E⊗e Jahn–Teller model with spin–orbit splitting and split frequencies: bounds on ⟨σz⟩

A doublet (σz = ±1, σ₊ = σ₋† = |↑⟩⟨↓|) couples to the two circular components a and b of an untruncated vibration. In units of a's quantum,
H = a†a + 2b†b + 0.5σz + (aσ₊ + a†σ₋) + (b†σ₊ + bσ₋).
Enclose ⟨σz⟩ in the lowest of the states that H connects to |0,1,↓⟩ (no quanta in a, one in b).

Bounds are rounded outwards (lower ones down, upper ones up), and pivots are rounded down. Widths come from the printed numbers.

aσ₊ annihilates |0,1,↓⟩, and b†σ₊ and a†σ₋ alternately generate |0,1,↓⟩, |0,2,↑⟩, |1,2,↓⟩, |1,3,↑⟩, |2,3,↓⟩, …. In this chain d(n) = ⟨n|H|n⟩ and β(n) = ⟨n−1|H|n⟩², counting sites from 0.
|j,j+1,↓⟩: d(2j) = j + 2(j+1) − 0.5 = 3j + 1.5, β(2j) = j.
|j,j+2,↑⟩: d(2j+1) = j + 2(j+2) + 0.5 = 3j + 4.5, β(2j+1) = j+2.
Thus d = 1.5, 4.5, 4.5, 7.5, 7.5, 10.5, 10.5, 13.5, … and β = 0, 2, 1, 3, 2, 4, 3, 5, ….

The lowest state is a trial state for H + εσz, whose lowest level therefore obeys E(ε) ≤ E(0) + ε⟨σz⟩. So E(0) is needed from above, and E(±ε) from below. The state ψ = (100, −43, 14, −4, 1) has Σψ² = 12062 and Σdψ² = 15000 + 8320.5 + 882 + 120 + 7.5 = 24330, and the links subtract 2(4300√2 + 602√1 + 56√3 + 4√2) ≥ 13571.5, so ⟨H⟩ ≤ (24330 − 13571.5)/12062 ≤ 0.892. Its own value of σz, (−10000 + 1849 − 196 + 16 − 1)/12062 ≈ −0.691, is no bound.

For ε = 0.05, d(2j) = 3j + 1.45 and d(2j+1) = 3j + 4.55. For any weight q > 0, a link can lower the energy by at most qψ(n)² + (β/q)ψ(n−1)², by a completed square. So H ≥ diag R, with R(n) = d(n) − q(n) − β(n+1)/q(n+1) and q(0) = 0. The weights q(2j) = 2j and q(2j+1) = 2(j+2) give
R(2j) = 3j + 1.45 − 2j − 0.5 = j + 0.95,
R(2j+1) = 3j + 4.55 − 2(j+2) − 0.5 = j + 0.05.
Beyond site 4, R(n) ≥ R(5) = 2.05 ≥ x = 0.8569, so there the pivots of H − x, eliminated inwards by p(n) = d(n) − x − β(n+1)/p(n+1), are at least q(n). From q(5) = 8, rounding down:
p(4): 6.5931 − 4/8 → 6.0931
p(3): 6.6931 − 2/6.0931 → 6.3648
p(2): 3.5931 − 3/6.3648 → 3.1217
p(1): 3.6931 − 1/3.1217 → 3.3727
p(0): 0.5931 − 2/3.3727 → 0.0001
All are positive, so E(0.05) ≥ 0.8569.

For ε = −0.05, d(2j) = 3j + 1.55 and d(2j+1) = 3j + 4.45. The same q gives R(2j) = j + 1.05 and R(2j+1) = j − 0.05. Beyond site 4, R(n) ≥ R(5) = 1.95 ≥ x = 0.9259, and from q(5) = 8:
p(4): 6.6241 − 4/8 → 6.1241
p(3): 6.5241 − 2/6.1241 → 6.1975
p(2): 3.6241 − 3/6.1975 → 3.14
p(1): 3.5241 − 1/3.14 → 3.2056
p(0): 0.6241 − 2/3.2056 → 0.0001
So E(−0.05) ≥ 0.9259.

Hence ⟨σz⟩ ≥ (0.8569 − 0.892)/0.05 = −0.702 and ⟨σz⟩ ≤ (0.892 − 0.9259)/0.05 = −0.678. With more digits in the energies:
last site kept | ε | lower | upper | width/range of σz
2 | ±0.1 | −0.78 | −0.01 | 0.39
2 | ±0.01 | −1.38 | 0.00 | 0.69
2 | ±0.001 | −7.6 | 6.2 | 6.9
4 | ±0.1 | −0.704 | −0.676 | 0.014
4 | ±0.01 | −0.6951 | −0.6865 | 0.0043
4 | ±0.001 | −0.721 | −0.661 | 0.030
8 | ±0.1 | −0.704 | −0.677 | 0.014
8 | ±0.01 | −0.6921 | −0.6894 | 0.0014
8 | ±0.001 | −0.69091 | −0.69064 | 1.4e-4

The curvature −E″(0) ≈ 0.26 adds about 0.26|ε| to the width at small ε, while errors in the energies are divided by |ε|. From the row with last site 8 and ε = ±0.001, −0.69091 ≤ ⟨σz⟩ ≤ −0.69064.